The transverse-field Ising model on a 10-site fragment of the face-centred cubic lattice, at Γ = 4

With Pauli matrices on 10 sites, H = C − Γ Σ Xᵢ and C = Σ J ZᵢZⱼ over 22 bonds:
J = 1 on 1–2, 1–3, 1–4, 1–5, 2–4, 2–5, 2–6, 3–4, 3–7, 4–5, 4–7, 4–8, 5–6, 5–7, 5–8, 6–8, 7–8, 7–9, 7–10, 8–9, 8–10, 9–10
Bound the lowest energy E₀.

Bounds are rounded outwards (lower ones down, upper ones up), and the values g(b) are rounded down before they are summed. Errors come from the printed bounds.

C is least, −10, in 6 configurations, such as {1,2,7,8} down, which frustrates 1–2, 3–4, 4–5, 5–6, 7–8, 9–10. So −10 − 10×4 = −50 ≤ E₀ ≤ −40, the energy with every X = 1. Give each site half of its bonds' energy, of size at most ½Σ|J|. Xᵢ anticommutes with that, so E₀ ≥ −4×√(4² + 1.5²) − 2×√(4² + 2²) − 4×√(4² + 3²) ≥ −46.033. That ignores frustration. Sharing out only 0.85C, and bounding the rest by C's minimum, E₀ ≥ −0.15×10 − 4×√(4² + 1.275²) − 2×√(4² + 1.7²) − 4×√(4² + 2.55²) ≥ −45.961.

No off-diagonal element is positive, so E₀ ≥ min Hψ/ψ over configurations, for any ψ > 0 (Barta). Take ψ = r^(C/2) with r = 0.899. If flipping site i raises C by 2bᵢ, then Hψ/ψ = Σ g(bᵢ) with g(b) = −b/2 − 4×0.899ᵇ, which is at least −5.112 at b = 6, −4.613 at 4, −4.407 at 3, −4.233 at 2, −4.096 at 1, −4 at 0, −3.95 at −1, −3.95 at −2, −4.006 at −3, −4.124 at −4, −4.578 at −6. The worst configuration at each value of C:
C | configurations | down spins of the worst | Hψ/ψ
−10 | 6 | {1,2,7,8} | 2g(4) + 4g(2) + 4g(1) ≥ −42.542
−8 | 20 | {1,4,6,7} | g(4) + 2g(3) + 4g(2) + g(0) + 2g(−1) ≥ −42.259
−6 | 82 | {1,7,8} | 3g(4) + 3g(1) + 2g(0) + g(−1) + g(−2) ≥ −42.027
−4 | 180 | {1,6,7} | g(6) + g(4) + g(3) + g(1) + 2g(0) + 2g(−1) + 2g(−2) ≥ −42.028
−2 | 198 | {3,5,9} | g(6) + 2g(3) + 2g(0) + 2g(−1) + 3g(−2) ≥ −41.676
0 | 176 | {2,3,5} | g(4) + g(3) + 2g(2) + g(1) + g(0) + g(−2) + 2g(−3) + g(−4) ≥ −41.668
2 | 148 | {1,7} | g(6) + g(4) + g(1) + 2g(−1) + 3g(−2) + g(−3) + g(−4) ≥ −41.701
4 | 72 | {6,7} | g(6) + g(3) + 3g(−1) + 3g(−2) + 2g(−4) ≥ −41.467
6 | 44 | {1,4} | g(4) + g(2) + g(1) + g(0) + g(−2) + 3g(−3) + 2g(−4) ≥ −41.158
8 | 52 | {2,3} | g(4) + g(3) + g(0) + g(−1) + g(−2) + 2g(−3) + 2g(−4) + g(−6) ≥ −41.758
10 | 26 | {3,9} | 2g(3) + g(−1) + 2g(−2) + g(−3) + 3g(−4) + g(−6) ≥ −41.62
12 | 4 | {1,3} | g(2) + g(1) + 2g(−2) + 3g(−3) + 2g(−4) + g(−6) ≥ −41.073
14 | 6 | {1} | g(4) + g(−1) + g(−2) + 3g(−3) + 2g(−4) + 2g(−6) ≥ −41.935
16 | 8 | {9} | g(3) + g(−1) + 2g(−3) + 4g(−4) + 2g(−6) ≥ −42.021
22 | 2 | {} | 4g(−3) + 2g(−4) + 4g(−6) ≥ −42.584
So Barta's bound is E₀ ≥ −42.584.

The eigenvector certifies −41.12171 ≤ E₀ ≤ −41.12170. It has mean X ≈ 0.98, and weight ≈ 0.018 on the 6 minima of C. Optimized Barta and Rayleigh bounds, with sizes counted after symmetry, and errors from that upper end relative to the 1.1217 that it gains below −40:
  log ψ ∝ C (1 parameter): −42.547 (127%) and −41.108 (1.2%)
  a weight per bond (12 parameters, 0.1 s): −41.967 (75%) and −41.1124 (0.83%)
  + ZᵢZⱼ at distance 2 (19 parameters, 0.1 s): −41.264 (13%) and −41.12145 (0.022%)
  + all ZᵢZⱼ (21 parameters): −41.212 (8.1%) and −41.12162 (<0.01%)
  + any function of each bᵢ (33 parameters, 0.1 s): −41.138 (1.5%) and −41.12170 (<0.01%)
Minimizing ⟨H⟩ subject only to ⟨O†O⟩ ≥ 0 needs no enumeration. It gives −41.143 (1.9%; 68 moments) with O spanned by 1 and single Paulis, −41.143 (1.9%; 194 moments) with bond ZZ too and −41.12183 (0.012%; 1370 moments, 2 s) with all bond strings.

The two simple lower bounds at other fields, each retuned, with wC shared out among the sites and the rest bounded by C's minimum:
Γ | w | anticommutation ≥ | r | Barta ≥ | E₀ ≤
0.25 | 0.05 | −12.25 | 0.59 | −11.00 | −10.23
1 | 0.2 | −19.00 | 0.752 | −15.91 | −13.60
3 | 0.65 | −36.97 | 0.8741 | −33.17 | −31.42
10 | 1 | −102.61 | 0.9542 | −101.17 | −100.49